Ground-state bootstrap of a loop of three Josephson junctions

Superconducting islands 1 and 2 and the ground, 0, are joined by the junctions 1–0, 1–2 (area 0.5, two pairs at a time, flux phase π) and 2–0 (area 2). A junction of the default area, 1, has capacitance C and Josephson energy 10, in units of e²/2C. A further capacitance 2C joins each of 1–0 and 2–0. H = 4nᵀc⁻¹n + V, where c is the capacitance matrix in units of C, nⱼ = −i ∂/∂φⱼ counts Cooper pairs, with no cut-off, and
  V = −10 cos φ₁ − 20 cos φ₂ + 5 cos(2φ₁ − 2φ₂).
Bound the ground energy E₀ on both sides.

Bounds, including derived ones, are rounded outwards (lower ones down, upper ones up). Gaps and growth factors come from the printed numbers.

Here c = [3.5, −0.5; −0.5, 4.5], so the charging energy is (36n₁² + 8n₁n₂ + 28n₂²)/31. The ground state is invariant under (φ₁, φ₂) → (−φ₁, −φ₂). For an angle θ, write i[H, θ] = 2κm with [θ, m] = i, and V′ = i[m, V]. The stationarity of m sin tθ is the recursion 2κt⟨m cos tθ m⟩ = ⟨V′ sin tθ⟩ − ½κt³⟨cos tθ⟩. For instance, at t = 1:
  θ = 2φ₁ − 2φ₂: κ = 224/31, m = (4n₁ − 3n₂)/14, V′ = (20 sin φ₁ − 30 sin φ₂ − 35 sin(2φ₁ − 2φ₂))/7
    ⟨m cos θ m⟩ = (−1085 + 930⟨cos(2φ₁ − φ₂)⟩ + 620⟨cos(φ₁ − 2φ₂)⟩ − 1568⟨cos(2φ₁ − 2φ₂)⟩ − 620⟨cos(3φ₁ − 2φ₂)⟩ − 930⟨cos(2φ₁ − 3φ₂)⟩ + 1085⟨cos(4φ₁ − 4φ₂)⟩)/6272
  θ = φ₁: κ = 36/31, m = (9n₁ + n₂)/9, V′ = (90 sin φ₁ + 20 sin φ₂ − 80 sin(2φ₁ − 2φ₂))/9
    ⟨m cos θ m⟩ = (1395 − 162⟨cos φ₁⟩ − 1395⟨cos 2φ₁⟩ − 310⟨cos(φ₁ + φ₂)⟩ + 310⟨cos(φ₁ − φ₂)⟩ − 1240⟨cos(φ₁ − 2φ₂)⟩ + 1240⟨cos(3φ₁ − 2φ₂)⟩)/648
  θ = φ₂: κ = 28/31, m = (n₁ + 7n₂)/7, V′ = (10 sin φ₁ + 140 sin φ₂ + 60 sin(2φ₁ − 2φ₂))/7
    ⟨m cos θ m⟩ = (2170 − 98⟨cos φ₂⟩ − 155⟨cos(φ₁ + φ₂)⟩ + 155⟨cos(φ₁ − φ₂)⟩ − 2170⟨cos 2φ₂⟩ − 930⟨cos(2φ₁ − φ₂)⟩ + 930⟨cos(2φ₁ − 3φ₂)⟩)/392

For a real periodic F, H is the local energy ε = (H exp F)/exp F plus a positive form in the operators ∂ⱼ − ∂ⱼF. Take
  F = 1.3 cos φ₁ + 2.5 cos φ₂ − 0.4 cos(2φ₁ − 2φ₂)
  ∂₁F = −1.3 sin φ₁ + 0.8 sin(2φ₁ − 2φ₂)
  ∂₂F = −2.5 sin φ₂ − 0.8 sin(2φ₁ − 2φ₂)
  ε = (−6792 − 13160 cos φ₁ − 27500 cos φ₂ + 1521 cos 2φ₁ + 650 cos(φ₁ + φ₂) − 650 cos(φ₁ − φ₂) + 4375 cos 2φ₂ + 2400 cos(2φ₁ − φ₂) + 1664 cos(φ₁ − 2φ₂) + 3270 cos(2φ₁ − 2φ₂) − 1664 cos(3φ₁ − 2φ₂) − 2400 cos(2φ₁ − 3φ₂) + 896 cos(4φ₁ − 4φ₂))/1550
A sum of squares proves ε ≥ −24.8, so E₀ ≥ −24.8. With more harmonics,
  F = 1.67 cos φ₁ + 3.86 cos φ₂ − 0.3 cos 2φ₂ − 0.27 cos(2φ₁ − φ₂) − 0.18 cos(2φ₁ − 2φ₂) − 0.02 cos(2φ₁ − 3φ₂)
  ε = (−1366096 − 1249400 cos φ₁ − 2283024 cos φ₂ + 329301 cos 2φ₁ + 128924 cos(φ₁ + φ₂) + 24382 cos(φ₁ − φ₂) + 869680 cos 2φ₂ − 16200 cos(2φ₁ + φ₂) − 48408 cos(2φ₁ − φ₂) − 20040 cos(φ₁ + 2φ₂) + 116232 cos(φ₁ − 2φ₂) − 324240 cos 3φ₂ − 153306 cos(3φ₁ − φ₂) + 498516 cos(2φ₁ − 2φ₂) + 10020 cos(φ₁ − 3φ₂) + 25200 cos 4φ₂ − 96192 cos(3φ₁ − 2φ₂) − 185352 cos(2φ₁ − 3φ₂) + 28431 cos(4φ₁ − 2φ₂) − 10020 cos(3φ₁ − 3φ₂) − 3416 cos(2φ₁ − 4φ₂) + 42768 cos(4φ₁ − 3φ₂) + 4560 cos(2φ₁ − 5φ₂) + 23436 cos(4φ₁ − 4φ₂) + 4896 cos(4φ₁ − 5φ₂) + 348 cos(4φ₁ − 6φ₂))/155000
Now ε ≥ −24.24, so E₀ ≥ −24.24.

At level L, an operator O combines products of up to L of V's exponentials, and of up to L − 1 with one nⱼ. Every state has ⟨O†O⟩ ≥ 0, and the ground state is stationary and has ⟨O†[H, O]⟩ ≥ 0 too. The least and greatest ⟨H⟩ that they allow bound E₀, by exactly checked semidefinite duals. The gap is from the lower bound to the best trial energy, relative to the zero-point energy, E₀ − min V ≈ 5.54.

L | operators | lower, from ⟨O†O⟩ alone | lower | upper | gap | seconds
1 | 9 | −28.23 | −28.11 | none | 0.82 | 0.09
2 | 39 | −23.5537 | −23.5484 | −22.58 | 3.3×10⁻⁴ | 0.8
3 | 103 | −23.54704 | −23.546575 | −23.22 | 4.2×10⁻⁶ | 16

Trial states give E₀ ≤ −23.02 (a product state) and E₀ ≤ −23.546552 (all |nⱼ| ≤ 15). With constraints left out at level 2:

restriction | lower | distance from the best trial energy grows by
no exponential multiplies an nⱼ | −23.575 | ×15
⟨O†[H, O]⟩ ≥ 0 only at level 1, stationarity kept | −23.5527 | ×3.3
no new operator uses 2φ₁ − 2φ₂ | −23.576 | ×16
no new operator uses φ₁ | −23.584 | ×20
no new operator uses φ₂ | −23.608 | ×33

The constraints bound other means too. The last two columns are uncertified.

mean of | certified at level 2, with ⟨H⟩ ≤ the trial energy | an optimum of ⟨O†O⟩ ≥ 0 at level 1 | product state
cos φ₁ | [0.7512, 0.7540] | 0.91 | 0.76
cos(2φ₁ − 2φ₂) | [−0.065, −0.054] | −0.69 | 0.10
cos φ₂ | [0.89406, 0.89459] | 0.93 | 0.91
n₁² | [0.707, 0.719] | 1.22 | 0.70
n₁n₂ | [0.072, 0.084] | −0.37 | 0 within 10⁻⁴
n₂² | [1.450, 1.461] | 1.78 | 1.48

O = −sin φ₁ + 0.6 sin φ₂ − 0.2 sin(2φ₁ − 2φ₂) has zero mean, ⟨O[H, O]⟩ ≤ 1.091 and ⟨O²⟩ ≥ 0.692, so E₁ − E₀ ≤ 1.577 (diagonalization gives 1.464). The harmonic approximation min V + ½Σω, with min V ≈ −29.091 and ω ≈ 5.27, 8.51, gives −22.201, which is provably too high.